When does the well r e^(−r) + 12e^(−2r) first bind in the s wave? Pointwise and averaged bounds

Take H = −∇² − g v(r) (ħ = 1, mass ½) in the continuum in three dimensions, with v(r) = r e^(−r) + 12e^(−2r). Bound states with ℓ = 0 appear at g = g₁, g₂, …. Write the radial function at zero energy as f/r, and bound g₁ by iterating from f₀ = 1 − e^(−2r). Compare the start 1 − e^(−3r), and the case of v multiplied by e^(−r).

Bounds are rounded outwards (lower ones down, upper ones up), and Temple's parameter ρ is rounded down. Errors and gaps come from the printed numbers.

Let h = Gf be the bounded solution of −h″ = v f with h(0) = 0. G has a positive kernel and eigenvalues 1/gⱼ, so g₁ lies between the extremes of f/Gf for any positive f (Collatz–Wielandt). Put fₙ₊₁ = Gfₙ.

v f₀ = r e^(−r) + 12e^(−2r) − r e^(−3r) − 12e^(−4r)
f₁ = 451/108 − (2 + r)e^(−r) − 3e^(−2r) + (2/27 + r/9)e^(−3r) + 3e^(−4r)/4
f₀/f₁ has its minimum 1/(451/108) = 108/451 ≈ 0.23947 at r = ∞, and has its maximum, from the slopes, 2/(35/9) = 18/35 ≈ 0.51429 at r = 0.
v f₁ = 451r e^(−r)/108 + (451/9 − 2r − r²)e^(−2r) − (24 + 15r)e^(−3r) − (36 − 2r/27 − r²/9)e^(−4r) + (8/9 + 25r/12)e^(−5r) + 9e^(−6r)
f₂ = 411859/28800 − (451/54 + 451r/108)e^(−r) − (839/72 − r − r²/4)e^(−2r) + (34/9 + 5r/3)e^(−3r) + (7759/3456 − 5r/432 − r²/144)e^(−4r) − (31/450 + r/12)e^(−5r) − e^(−6r)/4
f₁/f₂ has its minimum (451/108)/(411859/28800) = 360800/1235577 ≈ 0.29201 at r = ∞, and has its maximum, from the slopes, (35/9)/(16681/1440) = 800/2383 ≈ 0.33571 at r = 0. Then f₃ and f₄ are found in the same way, but not written out.

G is symmetric, so aᵢ₊ⱼ = ∫₀^∞ v fᵢ fⱼ dr depends only on i + j, and each aₖ/aₖ₊₁ is a Rayleigh quotient above g₁.
a₀ = 1 + 6 − 2/9 − 6 + 1/25 + 2 = 634/225 ≈ 2.817778
a₁ = 8431033/952560 ≈ 8.850921, a₀/a₁ = 13420512/42155165 ≈ 0.3183598
a₂ ≈ 28.48497, a₁/a₂ ≈ 0.3107225
a₃ ≈ 92.17452, a₂/a₃ ≈ 0.3090330
a₄ ≈ 298.6351, a₃/a₄ ≈ 0.3086527

Temple's inequality needs a number ρ ≤ g₂. Here Tr G = ∫ r v dr = 5, so g₁ ≤ a₁/a₂ ≤ 0.3108 gives g₂ ≥ 1/(5 − 1/0.3108) ≥ 0.561. With ρ = 0.561, g₁ ≥ (ρaₖ₊₁ − aₖ)/(ρaₖ₊₂ − aₖ₊₁) if the numerator is positive, and k = 0 gives about 2.14759/7.12915. The row for fₙ gives the extremes of fₙ₋₁/fₙ, and then Temple's lower and Rayleigh's upper bound from the unrounded moments up to a₂ₙ, each pair with its relative gap.

iterate | least ratio | greatest | gap/g₁ | Temple | Rayleigh | gap/g₁
f₁ | 0.239 | 0.515 | 89% | 0.3012 | 0.3108 | 3.1%
f₂ | 0.292 | 0.336 | 14% | 0.30818 | 0.30866 | 0.16%
f₃ | 0.3046 | 0.3141 | 3.1% | 0.308522 | 0.3085469 | 0.0081%
f₄ | 0.30763 | 0.3098 | 0.70% | 0.30854013 | 0.30854138 | 0.00041%

A validated node count gives 0.308541077 < g₁ < 0.308541078, and g₂ ≈ 1.355. Measured from the middle of that interval, the last step divided the least ratio's error by 4.3 and Rayleigh's by 19. Knowing g₂ ≥ 1.35 would raise Temple's bound at f₂ to 0.3085399, and cut its error from 0.12% to 0.00038%.

Starting instead from f₀ = 1 − e^(−3r):
v f₀ = r e^(−r) + 12e^(−2r) − r e^(−4r) − 12e^(−5r)
f₁ = 3591/800 − (2 + r)e^(−r) − 3e^(−2r) + (1/32 + r/16)e^(−4r) + 12e^(−5r)/25
f₀/f₁ has its minimum 1/(3591/800) = 800/3591 ≈ 0.22278 at r = ∞, and has its maximum, from the slopes, 3/(363/80) = 80/121 ≈ 0.66116 at r = 0.
v f₁ = 3591r e^(−r)/800 + (10773/200 − 2r − r²)e^(−2r) − (24 + 15r)e^(−3r) − 36e^(−4r) + (r/32 + r²/16)e^(−5r) + (3/8 + 123r/100)e^(−6r) + 144e^(−7r)/25
f₂ = 69155101/4410000 − (3591/400 + 3591r/800)e^(−r) − (10073/800 − r − r²/4)e^(−2r) + (34/9 + 5r/3)e^(−3r) + 9e^(−4r)/4 − (11/10000 + 13r/4000 + r²/400)e^(−5r) − (157/7200 + 41r/1200)e^(−6r) − 144e^(−7r)/1225
f₁/f₂ has its minimum (3591/800)/(69155101/4410000) ≈ 0.28625 at r = ∞, and has its maximum, from the slopes, (363/80)/(180969/14000) = 21175/60323 ≈ 0.35103 at r = 0.
a₀ = 1 + 6 − 1/8 − 24/5 + 1/49 + 3/2 = 7047/1960 ≈ 3.595408
a₁ ≈ 10.89475, a₀/a₁ ≈ 0.3300129
a₂ ≈ 34.79085, a₁/a₂ ≈ 0.3131499
So a₁/a₂ gives g₁ ≤ 0.3132, an error of 1.5% instead of 0.73%, and f₁/f₂ lies between 0.286 and 0.352, a gap of 21% instead of 14%.

For v multiplied by e^(−r), from f₀ = 1 − e^(−2r):
v f₀ = r e^(−2r) + 12e^(−3r) − r e^(−4r) − 12e^(−5r)
f₁ = 2573/2400 − (1/4 + r/4)e^(−2r) − 4e^(−3r)/3 + (1/32 + r/16)e^(−4r) + 12e^(−5r)/25
f₀/f₁ has an interior minimum just above 0.914 at r ≈ 0.78, and has its maximum, from the slopes, 2/(143/80) = 160/143 ≈ 1.1189 at r = 0.
v f₁ = 2573r e^(−2r)/2400 + 2573e^(−3r)/200 − (r/4 + r²/4)e^(−4r) − (3 + 13r/3)e^(−5r) − (16 − r/32 − r²/16)e^(−6r) + (3/8 + 123r/100)e^(−7r) + 144e^(−8r)/25
f₂ = 684821701/592704000 − (2573/9600 + 2573r/9600)e^(−2r) − 2573e^(−3r)/1800 + (7/512 + r/32 + r²/64)e^(−4r) + (71/375 + 13r/75)e^(−5r) + (767/1728 − 7r/3456 − r²/576)e^(−6r) − (1017/68600 + 123r/4900)e^(−7r) − 9e^(−8r)/100
f₁/f₂ has an interior minimum just above 0.9277 at r ≈ 1.3, and has its maximum, from the slopes, (143/80)/(8014361/4233600) = 7567560/8014361 ≈ 0.94425 at r = 0.
a₀ = 1/4 + 4 − 1/8 − 24/5 + 1/36 + 12/7 = 2689/2520 ≈ 1.067063
a₁ = 86230979/75264000 ≈ 1.145713, a₀/a₁ ≈ 0.9313528
a₂ ≈ 1.23095467, a₁/a₂ ≈ 0.9307520
a₃ ≈ 1.32265467, a₂/a₃ ≈ 0.9306697
a₄ ≈ 1.42120647, a₃/a₄ ≈ 0.9306562
Tr G = 19/12 ≈ 1.5833 and g₁ ≤ a₁/a₂ ≤ 0.9308 allow ρ = 1.96. Temple's quotient at f₂ is about 1.3614485/1.4629100, so the moments give 0.9306440 ≤ g₁ ≤ 0.9306563, while f₁/f₂ lies between 0.9277 and 0.945. These gaps are 0.0013% and 1.9% of the node count's g₁ ≈ 0.93065.